Magnetization steps of spins 3/2 on a polyhedron of 10 triangles and 3 quadrilaterals

All 10 sites have spin s = 3/2. H = Σ J Sᵢ·Sⱼ over 21 bonds:
J = 1 on the path 1–2–…–10, 1–6, 1–7, 2–6, 2–7, 3–9, 4–6, 4–8, 5–8, 6–8, 7–9, 7–10, 8–10
Bound the lowest energy E(S) of each total spin. With M the total Sᶻ, which M are provably the ground state's in H − hM?

Bounds on E(S) are rounded outwards (lower ones down, upper ones up), and the largest ε is rounded up. Gaps, steps and percentages come from the printed numbers.

The polarized state has E(15) = 21×2.25 = 47.25. A magnon Σ uᵢS⁻ᵢ lowers this by ε if εuᵢ = Σⱼ J sⱼ(uᵢ − uⱼ). Here Σⱼ J sⱼ is 4.5 on {1,3,5,10}, 6 on {2,4,9} and 9 on {6,7,8}, which leads to ε(ε − 3)²(ε − 15/2)(ε² − (27/2)ε + 36)(ε² − 18ε + 153/2)² = 0. The largest ε is the top root of ε² − 18ε + 153/2, just under 11.1214 (2-fold). With each spin split into 2s spins 1/2, magnons are bosons whose hard cores and SᶻSᶻ repulsion (J > 0) only raise the energy, so E(15 − k) ≥ 47.25 − 11.1214k, and ε is the saturation field.

For S = 4, split H − 2M into solvable pieces, whose minima add up to a lower bound. S(A) sums the spins on the sites A, and a ⊗ b → c gives the sizes of two spins and of their sum. M′ is a piece's own M:
  (1/6) S₂·S₃ − (1/3)M′ is least at 3/2 ⊗ 3/2 → 1: (1/6)×(−11/4) − (1/3)×1 = −19/24; likewise S₃·S₄ and S₃·S₉
  (2/15) S₃·S(2,4) − (1/3)M′ is least at 3/2 ⊗ 3 → 3/2: (2/15)×(−6) − (1/3)×(3/2) = −13/10; likewise S₃·S(2,9) and S₃·S(4,9)
  (17/30) S₃·S(2,4,9) is least at 3/2 ⊗ 9/2 → 3: (17/30)×(−33/4) = −187/40
  (1/2) S(1,2,6,7)² − M′ is least at spin 0: (1/2)×0 − 1×0 = 0; likewise S(4,5,6,8)² and S(7,8,9,10)²
Bonds in several pieces get their full J: 17/30 + 1/6 + 2×2/15 = 1 on 2–3 (and bonds equivalent by symmetry). The pieces' fields total 1 on 1, 5, 10; 1 + 3×1/3 = 2 on 2, 4, 9; 6×1/3 = 2 on 3; 2×1 = 2 on 6, 7, 8. The field missing on single spins costs at most 3×1×(3/2) = 9/2. Subtract the squares' s(s+1) terms, 45/2. The sum is −3×19/24 − 3×13/10 − 187/40 − 9/2 − 45/2 = −759/20, so at M = S, E(S) ≥ −759/20 + 2S.

A moment bound minimizes ⟨H⟩ requiring only ⟨O†O⟩ ≥ 0 for spin polynomials O of a given degree (at degree 3, scalars and vectors on connected sites), and that S² acts as S(S+1) in the moments used. From degree 2 it also uses two facts about a sector's lowest state: ⟨[H, Sᵢ·Sⱼ×Sₖ]⟩ = 0, and ⟨[O, [H, O]]⟩ ≥ 0 for O = Σ c Sᵢ·Sⱼ. At S = 4 the sizes are 12 (<0.1 s), 216 (0.1 s) and 1653 (3 s) moments. Certified bounds on E(S), with the pieces retuned for each S:
S | multiplets | magnons ≥ | pieces ≥ | degree 1 ≥ | degree 2 ≥ | degree 3 ≥ | trial ≤
14 | 9 | 36.128 | 35.250 | 21.503 | 36.049 | 36.128 | 36.129
13 | 45 | 25.007 | 24.250 | 12.595 | 25.902 | 26.040 | 26.077
12 | 165 | 13.885 | 14.250 | 4.457 | 16.786 | 16.987 | 17.054
11 | 485 | 2.764 | 6.250 | −2.912 | 8.628 | 8.917 | 9.066
10 | 1197 | −8.357 | −1.608 | −9.515 | 1.346 | 1.699 | 1.950
9 | 2553 | −19.479 | −8.465 | −15.353 | −5.109 | −4.719 | −4.400
8 | 4785 | −30.600 | −14.465 | −20.430 | −10.762 | −10.349 | −10.043
7 | 7965 | −41.722 | −19.904 | −24.751 | −15.620 | −15.198 | −14.797
6 | 11,845 | −52.843 | −24.150 | −28.324 | −19.694 | −19.279 | −18.931
5 | 15,753 | −63.964 | −27.950 | −31.163 | −22.989 | −22.608 | −22.255
4 | 18,657 | −75.086 | −29.950 | −33.223 | −25.502 | −25.177 | −24.964
3 | 19,425 | −86.207 | −30.750 | −33.751 | −26.983 | −26.764 | −26.729
2 | 17,225 | −97.329 | −30.750 | −33.751 | −27.362 | −27.014 | −26.819
1 | 11,925 | −108.450 | −30.750 | −33.751 | −27.432 | −27.105 | −26.835
0 | 4269 | −119.571 | −30.750 | −33.751 | −27.280 | −27.049 | −26.953

Relative to the spectrum's width, about 47.25 + 26.953 = 74.203, the worst gaps to the trial energies are 125% for magnons (at S = 0), 7.7% for pieces (at S = 5), 20% for degree 1 (at S = 14), 1.1% for degree 2 (at S = 7) and 0.54% for degree 3 (at S = 7).

M = S is lowest wherever its trial energy − hS is below the lower bound − hS′ of every other spin S′. That proves these steps below saturation:
  M = 3 between h = −26.729 + 27.014 = 0.285 and −25.177 + 26.729 = 1.552
  M = 4 between h = −24.964 + 26.764 = 1.8 and −22.608 + 24.964 = 2.356
  M = 5 between h = −22.255 + 25.177 = 2.922 and −19.279 + 22.255 = 2.976
  M = 6 between h = −18.931 + 22.608 = 3.677 and −15.198 + 18.931 = 3.733
  M = 8 between h = −10.043 + 15.198 = 5.155 and −4.719 + 10.043 = 5.324
  M = 9 between h = −4.4 + 10.349 = 5.949 and 1.699 + 4.4 = 6.099
  M = 10 between h = 1.95 + 4.719 = 6.669 and 8.917 − 1.95 = 6.967
  M = 11 between h = 9.066 − 1.699 = 7.367 and 16.987 − 9.066 = 7.921
  M = 12 between h = 17.054 − 8.917 = 8.137 and 26.04 − 17.054 = 8.986
  M = 13 between h = 26.077 − 16.987 = 9.09 and 36.128 − 26.077 = 10.051
  M = 14 between h = 36.129 − 26.04 = 10.089 and 47.25 − 36.129 = 11.121
The widest of these, at 1/5 of the full M, spans 11% of the saturation field. The table leaves M = 0, 1, 2 and 7 undecided.